Energy bounds for the spin-1 Heisenberg chain with period-doubling bonds

An infinite chain has spins Sₙ of length 1 (ħ = 1). A bond of type A adds Sₙ·Sₙ₊₁ to H, and one of type B adds 0.25 Sₙ·Sₙ₊₁. The letters are those of the infinite word that A → AB, B → AA generates. Bound the ground-state energy per site, e.

Bounds are rounded outwards (lower ones down, upper ones up). Gaps come from the printed bounds.

The word begins ABAAABABABAAABAAABAAABAB. The letter counts transform by [[1, 2], [1, 0]], with leading eigenvalue 2, so A and B have frequencies 2/3 and 1/3. Counting longer words in the substituted ones gives theirs likewise. Share each term equally among the windows of three spins that hold it. H is the sum of the windows' operators, so e is at least the mean of their lowest levels.

bonds | frequency | operator | lowest level
AA | 1/3 | 0.5 S₁·S₂ + 0.5 S₂·S₃ | −1.5
AB | 1/3 | 0.5 S₁·S₂ + 0.125 S₂·S₃ | −1.04373
BA | 1/3 | 0.125 S₁·S₂ + 0.5 S₂·S₃ | −1.04373

So e ≥ −1.1959.

On four spins equal shares give −1.2128. Shares may depend on the word, if they still add up along the chain. These optimized and rounded ones do better:

bonds | frequency | operator | lowest level
AAA | 1/6 | 0.3 S₁·S₂ + 0.4 S₂·S₃ + 0.3 S₃·S₄ | −1.5170
AAB | 1/6 | 0.3 S₁·S₂ + 0.7 S₂·S₃ + 0.15 S₃·S₄ | −1.7481
ABA | 1/3 | 0 | 0
BAA | 1/6 | 0.1 S₁·S₂ + 0.7 S₂·S₃ + 0.3 S₃·S₄ | −1.6852
BAB | 1/6 | 0.1 S₁·S₂ + S₂·S₃ + 0.15 S₃·S₄ | −2.0875

So e ≥ −1.1730.

On five spins equal shares give −1.1652. These optimized and rounded ones do better:

bonds | frequency | operator | lowest level
AAAB | 1/6 | 0.34 S₁·S₂ + 0.48 S₂·S₃ + 0.58 S₃·S₄ + 0.11 S₄·S₅ | −2.2160
AABA | 1/6 | 0.02 S₁·S₂ + 0.06 S₂·S₃ + 0.02 S₃·S₄ + 0.02 S₄·S₅ | −0.1795
ABAA | 1/6 | 0.02 S₁·S₂ + 0.02 S₂·S₃ + 0.06 S₃·S₄ + 0.02 S₄·S₅ | −0.1795
ABAB | 1/6 | 0.02 S₁·S₂ + 0.06 S₂·S₃ + 0.48 S₃·S₄ + 0.05 S₄·S₅ | −1.0225
BAAA | 1/6 | 0.1 S₁·S₂ + 0.58 S₂·S₃ + 0.48 S₃·S₄ + 0.34 S₄·S₅ | −2.2070
BABA | 1/6 | 0.06 S₁·S₂ + 0.48 S₂·S₃ + 0.08 S₃·S₄ + 0.02 S₄·S₅ | −1.0399

So e ≥ −1.1408.

From above, cut the chain into blocks in symmetrized ground states, so that cut bonds average to zero. For example, open blocks have ground energies −2.000 for A, −0.500 for B, −4.646 for AAA, −3.387 for AAB, −4.044 for ABA and −2.323 for BAB. Optimized cuts give e ≤ −0.99999 for blocks of up to 2 spins, −1.111 for 4, −1.114 for 6, −1.118 for 8 and −1.118 for 10. With up to six, the main blocks are ABAAA (38% of the spins), AAABA (38%) and AAA (17%). After 10 substitutions A and B become blocks of 1024 and 1024 spins that tile the chain with the frequencies of A and B. On them, matrix-product states of bond dimension 16 have energies of at most −1152.13 and −1152.13, so the mean energy over the mean length gives e ≤ −1.125.

In the optimized lower bounds below, each window may pass to the next any operator on their common spins, which can beat the shares printed above. A gap is the distance to −1.125, as a fraction of |e| ≈ 1.125.

spins | words | equal shares | gap | optimized | gap | time
3 | 3 | −1.1959 | 6.3% | −1.1959 | 6.3% | 0.2 s
4 | 5 | −1.2128 | 7.8% | −1.173 | 4.3% | 0.4 s
5 | 6 | −1.1652 | 3.6% | −1.140 | 1.3% | 0.9 s
6 | 8 | −1.171 | 4.1% | −1.138 | 1.2% | 4 s

Hence −1.138 ≤ e ≤ −1.125. The lower bound comes from the optimized windows of six spins in this table, by a separate certificate that is not printed.